56 spin-polarized electrons in a three-dimensional parabolic dot

N = 56 spin-polarized electrons have H = Σ½(pᵢ² + rᵢ²) + ΣV(rᵢⱼ) on ℝ³, in oscillator units, with V = 0.5/r for each of 1540 pair distances r. This is Hooke's atom with ω = 4 in atomic units. E is the ground-state energy.

Bounds are rounded outwards (lower ones down, upper ones up), and the constants in the tangent and Onsager bounds in the safe direction. Gaps come from the printed numbers.

Filling shells gives 1 × 1.5 + 3 × 2.5 + 6 × 3.5 + 10 × 4.5 + 15 × 5.5 + 21 × 6.5 = 294 for V = 0, of which 292.5 is internal. Keeping fractions x of the internal kinetic energy and y of the trap leaves 292.5√(xy).

Tangent: convexity in r² gives 1/r ≥ 3/(2 × 3.85) − r²/(2 × 3.85³). Over 1540 pairs that uses 56 × 0.5/3.85³ ≤ 0.49066 of the trap, so E ≥ 1.5 + 292.5√0.50934 + 1155/3.85, at least 510.25.

Pairs: give them 0.02 of the kinetic energy and 0.5 of the trap, as 0.04p²/56 + 0.5r²/112 + 0.5/r each. Its levels are certified to be at least 0.1992 in odd states. So E ≥ 1.5 + 292.5√(0.98 × 0.5) + 1540 × 0.1992 ≥ 513.01. Giving them everything, as Hall and Post do, yields 442.86.

Onsager: centre a countercharge 56 on the centre of mass, ρ = 0, filling a ball of radius 3.7. Its potential is at least 84(1 − ρ²/41.07)/3.7, and its self-energy is 1881.6/3.7. Spreading each electron in a ball of radius 3.7/∛56 costs at most 0.9∛56/3.7. As field energy is positive, ΣV + 0.55279 × ½Σρᵢ² ≥ 0.5 × (762.810 − 52.115) up to rounding, so E ≥ 1.5 + 292.5√0.44721 + 355.347, at least 552.45.

From above, take the closed-shell determinant at internal frequency Ω. By relative quanta q, with 1/r in units of √(Ω/2π):
q | pairs | ⟨1/r⟩ | product
1 | 22953/64 | 4/3 | 478.188
3 | 8155/16 | 1 | 509.688
5 | 13083/32 | 5/6 | 340.703
7 | 3339/16 | 35/48 | 152.168
9 | 3465/64 | 21/32 | 35.530
The sum is 1516.277, so the energy is 1.5 + 146.25(Ω + 1/Ω) + 302.454√Ω, and Ω = 0.66 gives E ≤ 565.34.

Relative to the shift 565.34 − 294, the gaps are 20% for the tangent, 19% for pairs and 4.8% for Onsager, so 552.45 ≤ E ≤ 565.34.

For other N:
N | free | tangent point | tangent bound | radius | Onsager | Ω | upper
28 | 119 | 3.35 | 179.21 | 3.2 | 188.71 | 0.75 | 194.11
55 | 287.5 | 3.85 | 496.64 | 3.7 | 537.32 | 0.67 | 549.93
57 | 301.5 | 3.85 | 524.66 | 3.75 | 568.42 | 0.66 | 581.64
112 | 742 | 4.55 | 1497.65 | 4.4 | 1662.62 | 0.58 | 1694.23